N-representability conditions beyond T1 and T2: 5 electrons in 5 orbitals of the cyclohexadienyl radical with its C6–H12 and C6–H13 bonds stretched to 1.85 Å

The cyclohexadienyl radical (C₆H₇, SMILES C1=C[CH]C=CC1, with its heavy atoms numbered from the left), with its C6–H12 and C6–H13 bonds stretched from 1.10 to 1.85 Å. We keep 5 electrons in 5 localized ROHF/6-31G orbitals of the doublet, and freeze the other 38. Filled in the mean field: 1 = σ(C6–H12), 2 = σ(C6–H13). Half filled: 3 = p(C1) − p(C3) + p(C5) + s(H12) − s(H13). Empty: 4 = σ*(C6–H12), 5 = σ*(C6–H13).

H = Σ h_pq E_pq + ½ Σ (pq|rs)(E_pq E_rs − δ_qr E_ps), where E_pq = a_p†a_q + b_p†b_q, and a and b annihilate up and down electrons. Our bounds are for this finite model, defined by these rounded integrals, with h_pq = h_qp, (pq|rs) = (qp|rs) = (rs|pq) and all others zero. Repulsion integrals under 15 were replaced by their mean field. All energies are in millihartree.
h11 = −1721, h22 = −1721, h33 = −1205, h44 = −1406, h55 = −1406, h12 = −77, h13 = −24, h14 = −239, h15 = 18, h23 = 24, h24 = 18, h25 = −239, h34 = 105, h35 = −105, h45 = −53
(11|11) = 442, (11|22) = 303, (11|33) = 265, (11|44) = 435, (11|55) = 326, (22|22) = 442, (22|33) = 265, (22|44) = 326, (22|55) = 435, (33|33) = 258, (33|44) = 271, (33|55) = 271, (44|44) = 460, (44|55) = 359, (55|55) = 460
(12|12) = 19, (13|13) = 51, (14|14) = 122, (15|15) = 19, (23|23) = 51, (24|24) = 19, (25|25) = 122, (34|34) = 53, (35|35) = 53, (45|45) = 30
(11|12) = 24, (11|13) = 53, (11|14) = 48, (11|15) = −18, (11|23) = 16, (11|25) = 84, (11|34) = −68, (22|12) = 24, (22|13) = −16, (22|14) = 84, (22|23) = −53, (22|24) = −18, (22|25) = 48, (22|35) = 68, (44|12) = 20, (44|13) = 40, (44|14) = 66, (44|23) = 17, (44|25) = 97, (44|34) = −63, (55|12) = 20, (55|13) = −17, (55|14) = 97, (55|23) = −40, (55|25) = 66, (55|35) = 63
(12|45) = 19, (13|14) = −42, (13|15) = −15, (13|34) = −48, (13|45) = 22, (14|25) = 56, (14|34) = 28, (14|35) = 21, (15|34) = 18, (23|24) = 15, (23|25) = 42, (23|35) = −48, (23|45) = −22, (24|35) = −18, (25|34) = −21, (25|35) = −28, (34|45) = −15, (35|45) = 15

We want a narrow window on the energy E of the lowest doublet. What should we reach for if even the three-index conditions T1 and T2 aren't enough? The variational 2-RDM (two-electron reduced density matrix) lower bound, or bootstrap, is a semidefinite program. Its unknowns are the one- and two-body moments (expectation values), and it minimizes ⟨H⟩ under conditions that the true state meets. The moments that it finds, the minimizer, need not be those of any state. They can be taken real, and averaged over spin rotations. For an open shell, averaging over rotations makes the program smaller but the bound weaker. We start with the sum rules ⟨N⟩ = 5, ⟨E_pq N⟩ = 5⟨E_pq⟩ and ⟨S²⟩ = ¾, and with ⟨O†O⟩ ≥ 0 for every O that removes two electrons (the P condition), adds two (Q) or moves one (G). Once we have added the three-index conditions, we set a target for the gap. At each step we try several further conditions, and keep the cheapest that meets the target, or else the cheapest that gains at least two thirds as much as the best.

For orbital 1, say, α1 = a1†a1, β1 = b1†b1, α1′ = 1 − α1, n1 = E11, m1 = 2 − n1, S1 is its spin, and z1 and s1 project on zero and single occupation. A configuration lists the number of electrons in each orbital. The upper bound comes from a trial state, here the lowest doublet eigenvector, at −5154.548. Its main configurations, with their weights rounded down, are 22100 87.2%, 12110 2.5%, 21101 2.5%, 02120 2.2%, 20102 2.2%, 11111 0.72%. Numbers are computed in floating point unless they are called proved. Proved bounds are rounded outwards. Unproved energies and gains can be off by 1 in their last digit, as we round them so that they add up. Working uses the printed numbers, an expectation value given without working uses the unrounded moments, and a 0 may be a small number rounded.

P, Q and G give −5170.477, which leaves a gap of 15.929. We show a few of the moments, rounded, in units of 10⁻³. We mostly pick ones that differ a lot from the trial state's, or that a test below depends on.
moment | meaning | trial state | minimizer
z2 | σ(C6–H13) empty | 30 | 45
m1m2 | holes in σ(C6–H12) times holes in σ(C6–H13) | 17 | 85
m1n5 | holes in σ(C6–H12) times electrons in σ*(C6–H13) | 23 | 82
m2n4 | holes in σ(C6–H13) times electrons in σ*(C6–H12) | 23 | 82
S2·S4 | spin correlation of σ(C6–H13) and σ*(C6–H12) | 2 | 9
E41² | a pair from σ(C6–H12) to σ*(C6–H12) | −304 | −353
E41E52 | electrons from σ(C6–H12) to σ*(C6–H12) and from σ(C6–H13) to σ*(C6–H13) | −154 | −239
Against the trial state, the minimizer changes the terms of H that move no electrons by +13.35. Among the others, it saves most on moving two electrons from σ(C6–H12) and σ(C6–H13) to σ*(C6–H12) and σ*(C6–H13) (−9.50), then a pair from σ(C6–H12) to σ*(C6–H12) (−5.96), then a pair from σ(C6–H13) to σ*(C6–H13) (−5.96).

Erdahl's T1 condition is ⟨O†O + OO†⟩ ≥ 0 for any sum O of products of three annihilators. The three-body terms cancel. T2 is like T1, but for products of a creator followed by two annihilators. The negative eigenvalues of the whole T1 matrix, over spin orbitals, add up to −428 in those units, with most weight on products of the orbitals 134 (11%), 235 (11%), 145 (9%) and 245 (9%). Those of T2 add up to −1806, led by 3†14 (4%), 3†25 (4%), 1†25 (4%) and 2†14 (4%).

To find the numbered tests, we scan thousands of simple inequalities at the minimizer, and pick a few that it breaks, favouring short ones with a large estimated gain.

(1) This tests the amplitude for moving an electron from σ(C6–H13) to σ*(C6–H13) with the T2 operators u = b2†a2a5, v = b4†a4a5 and w = b3†a2a3, writing (u,v) for ⟨u†v + vu†⟩.
(u,u) = ⟨α2β2′α5 + α2′β2α5′⟩ = ⟨α2′ − α2′β2′ − α2′α5 + β2′α5⟩ = 57 − 45 − 51 + 48 = 9
(v,v) = ⟨α4β4′α5 + α4′β4α5′⟩ = ⟨β4 − α4β4 + α4α5 − β4α5⟩ = 57 − 43 + 15 − 22 = 7
(w,w) = ⟨α2α3β3′ + α2′α3′β3⟩ = ⟨α3 − α2′α3 + α2′β3 − α3β3⟩ = 500 − 34 + 28 − 4 = 490
(u,v) = ⟨−a2†b4†b2a4⟩ = 6
(u,w) = ⟨−a5†b3†b2a3⟩ = −76
(v,w) = 0
For O = 6u − 3v + w, (O,O) = 36(9) + 9(7) + 490 − 36(6) + 12(−76) − 6(0) = −251, which is impossible. The trial state gives 454.

T2′ extends T2 by letting each of its two squares add its own single annihilators, on any of the same orbitals, to O.
Adding all of T1, which costs 875, leaves 2.797. Adding all of T2′ as well, which costs 10455, leaves 0.631.

Step 1. Together they give −5155.179, which leaves a gap of 0.631. We set a target of 0.05. The unit is now 10⁻⁴.
moment | meaning | trial state | minimizer
m1 | holes in σ(C6–H12) | 995 | 1015
m2 | holes in σ(C6–H13) | 995 | 1015
n4n5 | electrons in σ*(C6–H12) times electrons in σ*(C6–H13) | 211 | 186
E41 | an electron from σ(C6–H12) to σ*(C6–H12) | 8 | 4
E41E52 | electrons from σ(C6–H12) to σ*(C6–H12) and from σ(C6–H13) to σ*(C6–H13) | −1539 | −1603
Against the trial state, the minimizer changes the terms of H that move no electrons by +1.48. Among the others, it saves most on moving two electrons from σ(C6–H12) and σ(C6–H13) to σ*(C6–H12) and σ*(C6–H13) (−0.72).

We can ask that a few orbitals have a positive reduced density matrix, with only the electron numbers and spins that the other orbitals can complete. Its higher moments are new unknowns, shared with any other condition on those orbitals. Three-positivity is ⟨O†O⟩ ≥ 0 for every O with terms of degree one and three, with the three-body moments as new unknowns.
A condition's cost is its number of Lagrange multipliers: one for an equation or inequality, and r(r + 1)/2 for each spin block with r rows, which makes 1000 for P, Q and G. Its least eigenvalue is that of its matrix at the current minimizer, in the moments' units, with a row for each distinct product of operators. Its gain is the rise in the bound when we add it and solve again. A density matrix has a row for each allowed state. Higher moments are chosen to make the least eigenvalue as large as possible, even where kept conditions share them.
To search for good orbitals for a type and size of condition, we find its least eigenvalue on up to 20 sets, and try those where it is lowest.
condition | cost | least eigenvalue | gain
density matrix of {2,3,5} | 103 | 0.30 | 0.000
density matrix of {1,2,4,5} | 750 | −0.17 | 0.089
density matrix of {1,3,4,5} | 750 | −0.11 | 0.040
density matrix of {2,3,4,5} | 750 | −0.11 | 0.040
density matrices of all triples | 1030 | 0.21 | 0.000
three-positivity on {1,3,4,5} | 5732 | −0.30 | 0.002
We keep the density matrix of {1,2,4,5}, and the gap falls to 0.542.

Step 2.
moment | meaning | trial state | minimizer
m1 | holes in σ(C6–H12) | 995 | 1012
m2 | holes in σ(C6–H13) | 995 | 1012
S1·S3 | spin correlation of σ(C6–H12) and orbital 3 | −126 | −133
E41 | an electron from σ(C6–H12) to σ*(C6–H12) | 8 | 6
E51E42 | electrons from σ(C6–H12) to σ*(C6–H13) and from σ(C6–H13) to σ*(C6–H12) | 208 | 263

The Brillouin conditions are ⟨[H, E_pq]⟩ = 0, which holds in any eigenstate.
condition | cost | least eigenvalue | gain
Brillouin conditions | 10 | – | 0.000
density matrix of {1,3,4} | 103 | 0.28 | 0.001
density matrix of {1,2,3,4} | 750 | −0.04 | 0.091
density matrix of {1,3,4,5} | 750 | −0.11 | 0.192
density matrix of {2,3,4,5} | 750 | −0.11 | 0.192
three-positivity on {2,3,4,5} | 5732 | −0.50 | 0.021
The last addition has raised the gain of the density matrix of {1,3,4,5} from 0.040 to 0.192. We keep the density matrix of {1,3,4,5}, and the gap falls to 0.350.

Step 3.
moment | meaning | trial state | minimizer
m2 | holes in σ(C6–H13) | 995 | 1007
n4 | electrons in σ*(C6–H12) | 986 | 996
s3 | orbital 3 singly occupied | 9815 | 9805
E41 | an electron from σ(C6–H12) to σ*(C6–H12) | 8 | 9
E51E42 | electrons from σ(C6–H12) to σ*(C6–H13) and from σ(C6–H13) to σ*(C6–H12) | 208 | 249

condition | cost | least eigenvalue | gain
density matrix of {2,3,5} | 103 | 0.33 | 0.000
density matrix of {1,2,3,4} | 750 | 0.02 | 0.088
density matrix of {1,2,3,5} | 750 | −0.02 | 0.192
density matrix of {2,3,4,5} | 750 | −0.08 | 0.292
three-positivity on {2,3,4,5} | 5732 | −0.52 | 0.023
The last addition has raised the gain of the density matrix of {2,3,4,5} from 0.192 to 0.292. We keep the density matrix of {2,3,4,5}, and the gap falls to 0.058.

Step 4. The unit is now 10⁻⁵.
moment | meaning | trial state | minimizer
S1·S5 | spin correlation of σ(C6–H12) and σ*(C6–H13) | 155 | 144
S2·S4 | spin correlation of σ(C6–H13) and σ*(C6–H12) | 155 | 144
S4·S5 | spin correlation of σ*(C6–H12) and σ*(C6–H13) | −605 | −589
E41 | an electron from σ(C6–H12) to σ*(C6–H12) | 76 | 83
E52 | an electron from σ(C6–H13) to σ*(C6–H13) | 76 | 83
Against the trial state, the minimizer changes the terms of H that move no electrons by +0.181. Among the others, it saves most on moving an electron from σ(C6–H12) to σ*(C6–H12) (−0.060), then an electron from σ(C6–H13) to σ*(C6–H13) (−0.060), then two electrons from σ(C6–H12) and orbital 3 to σ*(C6–H12) and σ*(C6–H13) (−0.051).

condition | cost | least eigenvalue | gain
density matrix of {1,2,3} | 103 | 8.2 | 0.000
density matrix of {1,2,3,4} | 750 | 0.01 | 0.053
density matrix of {1,2,3,5} | 750 | 0.01 | 0.053
three-positivity on {1,2,3,5} | 5732 | 14 | 0.000
We keep the density matrix of {1,2,3,5}, and the gap falls to 0.005.

These four additions cost 3000, and meet the target. Leaving out each addition in turn would lose 0.468, 0.257, 0.153 and 0.053. With our additions but without T2′, the gap would be 0.006. For the member of the multiplet with Sz = S, which S₊ annihilates, instead of the average over rotations, P, Q, G, T1 and T2′ alone would leave 0.124.

For the conditions that we kept, the Lagrange multipliers write H as a constant plus terms with nonnegative expectation values (a sum-of-squares certificate, too long to print). Rounding them and the trial state, checking in exact arithmetic and rounding the result outwards proves −5154.553 ≤ E ≤ −5154.547.
Evaluating the certificate in the trial state shows where the remaining gap is, rounded so as to add up: 0.003 in all of T1 and 0.002 in all of T2′. The other conditions have under 0.001 each.